Li²⁺ in a spherical cavity with a Robin wall: local-energy bounds

In atomic units, H = −½∇² − 3/r acts in the 3D continuum region r < 2, with ∂ψ/∂r = −ψ at r = 2. Bound E, the lowest level with ℓ = 2, from both sides. Levels are counted within that sector.

Bounds are rounded outwards (lower ones down, upper ones up). Gaps come from the printed numbers.

Put r = 2x and write the radial function as r² f(x). On 0 < x < 1,
  Hf = [−x f″ − 6f′ − 12f]/(8x).
The boundary condition is f′(1) = −4f(1). If f > 0 inside, E lies between the extremes of the local energy e = Hf/f (Barta). For e to stay finite, f needs f′(0) = −2f(0) (the cusp).

For f = a₀ + a₁x + a₂x² that means 2a₀ + a₁ = 0 and 4a₀ + 5a₁ + 6a₂ = 0, so f = 1 − 2x + x². It has a multiple zero at an end, and gives no two-sided bound.

Degree 5 allows:
  f = 557 − 1114x + 888x² − 366x³ + 81x⁴ − 8x⁵,
  f′ = −1114 + 1776x − 1098x² + 324x³ − 40x⁴,
  f″ = 1776 − 2196x + 972x² − 160x³,
  8x·Hf = 936x − 1872x² + 1476x³ − 572x⁴ + 96x⁵,
  e = (234 − 468x + 369x² − 143x³ + 24x⁴)/(1114 − 2228x + 1776x² − 732x³ + 162x⁴ − 16x⁵).
Expand both polynomials in x^j(1 − x)^(5 − j):
j | numerator | denominator | ratio
0 | 234 | 1114 | 0.21005
1 | 702 | 3342 | 0.21005
2 | 837 | 4004 | 0.20904
3 | 496 | 2368 | 0.20946
4 | 143 | 684 | 0.20906
5 | 16 | 76 | 0.21053
The denominators are positive, so f has no other zero and e is a weighted mean of the ratios. Rows 2 and 5 prove 0.20904 ≤ E ≤ 0.21053. Subdivision sharpens that to 0.20938 ≤ E ≤ 0.21053, with e least near x = 0.70.

Degree 7 does better:
  f = 10437 − 20874x + 16642x² − 6863x³ + 1514x⁴ − 136x⁵ − 11x⁶ + 3x⁷,
  f′ = −20874 + 33284x − 20589x² + 6056x³ − 680x⁴ − 66x⁵ + 21x⁶,
  f″ = 33284 − 41178x + 18168x² − 2720x³ − 330x⁴ + 126x⁵,
  8x·Hf = 17500x − 34992x² + 27852x³ − 11368x⁴ + 2358x⁵ − 120x⁶ − 36x⁷,
  e = (8750 − 17496x + 13926x² − 5684x³ + 1179x⁴ − 60x⁵ − 18x⁶)/(41748 − 83496x + 66568x² − 27452x³ + 6056x⁴ − 544x⁵ − 44x⁶ + 12x⁷).
Expand both polynomials in x^j(1 − x)^(7 − j):
j | numerator | denominator | ratio
0 | 8750 | 41748 | 0.2095909
1 | 43754 | 208740 | 0.2096100
2 | 92700 | 442300 | 0.2095863
3 | 107756 | 514128 | 0.2095898
4 | 74033 | 353188 | 0.2096136
5 | 29943 | 142860 | 0.2095968
6 | 6567 | 31328 | 0.2096208
7 | 597 | 2848 | 0.2096208
Rows 2 and 6, rounded outwards, prove 0.2095862 ≤ E ≤ 0.2096208.

The next level in the sector is Δ ≈ 4.15 higher. Polynomials fitted to flatten e about a numerical solution's energy, checked exactly, give:
degree | lower | upper | gap/Δ | seconds
4 | 0.199 | 0.220 | 0.0051 | 0.007
6 | 0.209586 | 0.209630 | 1.1e-5 | 0.01
8 | 0.2096081714 | 0.2096081785 | 1.7e-9 | 0.01

At E ≈ 0.2096 the eigenfunction's series begins 1 − 2x + 1.59x² − 0.658x³ + 0.145x⁴ − 0.0127x⁵, and f/10437 begins 1 − 2x + 1.59x² − 0.658x³ + 0.145x⁴ − 0.0130x⁵. The printed f of degree 7 has ⟨r⟩ ≈ 1.517, against 1.517 for the eigenfunction (both uncertified). Its bounds are 8.3e-6 Δ apart, while its mean energy agrees with E to 1e-8 Δ.

Local-energy bounds on the same level as the outer wall moves:
outer wall's r | lower | upper
1.4 | 1.3238 | 1.3239
1.8 | 0.4489 | 0.4490
2 | 0.2096 | 0.2097
2.6 | −0.1760 | −0.1759
The level crosses zero between r = 2 and 2.6.